Torsional levels of vinylarsine

Let φ be the C–C–As–(lone pair) dihedral angle of vinylarsine (SMILES C=C[AsH2]). In cm⁻¹, on 2π-periodic functions,

H = −F d²/dφ² + V, F = 5.32, V = 380 − 174 cos φ − 4 cos 2φ − 228 cos 3φ + 26 cos 4φ.

V was fitted to MP2/def2-TZVPP energies along a relaxed scan (rms error 3 cm⁻¹), and F to the inverse reduced moment of inertia; the rounded numbers define H. Let E₀ < E₁ < … be the levels whose states are even in φ. Bound the ground level E₀ and the spacings above it, and find what they prove about the shape of vinylarsine. All claims are about this model, not about experiment.

Bounds, including derived ones, the tabulated min U and any figure marked "at least", are rounded outwards (lower ones down, upper ones up). Percentages come from the printed numbers.

Between 0° and 180°, V peaks at 68° (526.9) and 180° (804.0). The well at 0° has V = 0.00 and V″ = 1826.0, so its harmonic quantum is √(2·5.32·1826.0) = 139.39 and its harmonic ground level 69.70. The well at 119° has V = 227.33 and V″ = 2125.3, so its harmonic quantum is √(2·5.32·2125.3) = 150.38 and its harmonic ground level 302.52.

For any S(φ), Barta's inequality with exp S gives E₀ ≥ min U, where U = V − 5.32(S″ + S′²). A cosine series S makes U a polynomial in cos φ, whose minimum is checked by Sturm's theorem.

S = 6.4 cos φ gives U ≈ 271.0 − 140.0 cos φ + 105.0 cos 2φ − 228.0 cos 3φ + 26.0 cos 4φ, with the minima 34.0 at 0° and 38.0 at 115°.

S = 7.36 cos φ + 1.32 cos 2φ gives a U with the minima 66.976 at 12° and 67.307 at 106°.

S = 7.096659 cos φ + 1.751067 cos 2φ − 0.1591886 cos 3φ gives a U with the minima 67.39498 at 0°, 67.39499 at 19° and 67.39501 at 92°.

cosines in S | best min U found | distance to the upper bound 67.398002, relative to the zero-point energy 67.4 | time
1 | 34.0 | 50% | 70 ms
2 | 66.97 | 0.64% | 100 ms
3 | 67.3949 | 0.0046% | 200 ms
4 | 67.397963 | 5.8×10⁻⁵% | 300 ms

Excited levels need another argument. Keep cos mφ for m ≤ M. Within the omitted waves H ≥ 5.32m², and only the first 4 of them couple back, so a finite matrix bounds every level from below. That floor passes E₁ only from m ≈ √(298.7/5.32) = 7.5. The upper ends are Ritz values, and the results after this table use M = 20.

M | E₀ | E₁ | time
4 | [18, 89] | [123, 323] | 5 ms
8 | [66.99, 67.87] | [285, 300] | 7 ms
12 | [67.3973, 67.3997] | [298.6828, 298.6853] | 10 ms
16 | [67.398001, 67.398003] | [298.683682, 298.683691] | 10 ms
20 | [67.398001, 67.398002] | [298.683684, 298.683685] | 10 ms

In this table Barta's bound with 4 cosines is passed at M = 16. The lowest harmonic level, 69.70, is too high by at least 2.2.

With E₁ in [298.683684, 298.683685], the spacing E₁ − E₀ is 231.28 to 231.29. The same truncation works in the other sector, where the bounds are subtracted before rounding. Among sin mφ, the lowest level is 129.77 to 129.78 above E₀. E₀ is about 459.5 below the lowest peak, at 68°.

Which levels belong to the well at 119°? A Ritz vector's residual, over the certified distance to the neighbouring levels, bounds the error in any probability (Davis–Kahan), here by 0.0003. The weights from 68° to 180°, with its symmetric images, are:

level | energy | weight
E₀ | [67.398001, 67.398002] | ≤ 0.001
E₁ | [298.683684, 298.683685] | ≥ 0.999

So E₁ is the first of these levels to lie mostly in that range, and it is below the well's rim, 526.9. That conformer of vinylarsine is 231.28 to 231.29 cm⁻¹ above the ground level. Against the well at 0°, the minima alone would say 227.33, and the harmonic levels 232.82.

Gaps and ratios use the printed bounds unless stated. Intermediate decimals and uncertified values are each rounded from full precision, but the harmonic levels and the differences between wells use the printed ones.